Two unequal rooms joined by two doors

The hard box 0 < x < 27, 0 < y < 12 has a thin hard wall at x = 14, open for 0 < y < 4 and 6 < y < 12. Bound the lowest levels of the continuum −∇².

Bounds, including those on the lowest level's shift, are rounded outwards (lower ones down, upper ones up). Gaps, percentages and the shift come from the printed numbers.

Without the wall, the first levels are 97π²/11664 = 0.08208 and 145π²/11664 = 0.1227. With the doors shut, the first is 85π²/7056 = 0.11889404. At energy E, the mode sin qy with q = mπ/12 has κ = √(q² − E), and with unit value at the wall and zero at both ends, its slope drops there by D = κ(coth 14κ + coth 13κ).

Weinstein's method lowers the levels by relaxing ψ = 0 on the wall to the single condition ∫gψ dy = 0. Take g = 2 on (4, 4.25), 1 on (4.25, 5.75) and 3 on (5.75, 6), so that G = ∫g sin qy dy = [2 cos(4q) − cos(17q/4) + 2 cos(23q/4) − 3 cos(6q)]/q. At E = 0.109:

m | κ | D | G | G²/D ≤
1 | 0.2011494i | −0.94195 | 2.6299 | −7.342
2 | 0.4064 | 0.8128 | 1.1953 | 1.758
3 | 0.7126 | 1.425 | −1.7945 | 2.260
4 | 0.9938 | 1.988 | −1.7278 | 1.502
5 | 1.2667 | 2.533 | 0.6807 | 0.183
6 | 1.5357 | 3.071 | 1.419 | 0.656
7 | 1.8026 | 3.605 | 0.027 | 0.001
8 | 2.068 | 4.136 | −0.669 | 0.109
9 | 2.333 | 4.666 | −0.024 | 0.001
10 | 2.597 | 5.194 | 0.108 | 0.003

The later terms add at most 0.780, for a total of at most −0.089. A negative total means that the constraint removes the one level below E, so λ₁ ≥ 0.109. From above, let ψ solve −∇²ψ = Eψ in each room. Across the doors it is piecewise linear, with 0 at the ends and 3 at 2, 2 at 3.5, 4 at 6.5 and 6 at 9. Its transform is F = [13/6 sin(2q) + 10/3 sin(7q/2) − 4 sin(4q) − 8 sin(6q) + 36/5 sin(13q/2) + 14/5 sin(9q)]/q². At E = 0.111:

m | κ | D | F | F²D ≤
1 | 0.20606i | −1.198 | 20.164 | −487.0
2 | 0.40393 | 0.8079 | −11.057 | 98.8
3 | 0.7112 | 1.422 | 10.976 | 171.4
4 | 0.9928 | 1.986 | 6.633 | 87.4
5 | 1.266 | 2.532 | −1.765 | 7.9
6 | 1.535 | 3.070 | −1.884 | 10.9
7 | 1.802 | 3.604 | −0.737 | 2.0
8 | 2.0677 | 4.135 | 0.862 | 3.1
9 | 2.3325 | 4.665 | −0.424 | 0.9
10 | 2.5967 | 5.193 | −1.0657 | 5.9

The later terms add at most 53.6, for a total of at most −45.1. This has the sign of ∫|∇ψ|² − Eψ², so λ₁ ≤ 0.111. With several functions of each kind the sums become matrices, whose negative eigenvalues count the levels. The first row below starts afresh, with a constant g on each piece of wall and a single hat function in each door, and later rows subdivide these, most finely near the wall's tips.

functions g, ψ | λ₁ | λ₂ | λ₃ | λ₄ | λ₁'s gap/shift | time
1, 2 | 0.1083 to 0.1131 | 0.1235 to 0.1242 | 0.227 to 0.242 | 0.2855 to 0.2879 | 50% | 0.2 s
6, 6 | 0.10912 to 0.10993 | 0.1235 to 0.1237 | 0.2303 to 0.2329 | 0.2864 to 0.2869 | 8.5% | 0.2 s
10, 14 | 0.10929 to 0.10946 | 0.1236 to 0.1237 | 0.2307 to 0.2313 | 0.2865 to 0.2867 | 1.8% | 0.2 s
20, 29 | 0.109348 to 0.109366 | 0.1236 to 0.1237 | 0.2309 to 0.2310 | 0.2865 to 0.2866 | 0.19% | 0.4 s

The shift of λ₁ from the shut room is 0.009528 to 0.009547, and the table divides by the first. That is 26% of what removing the wall would give, with 83% of it open.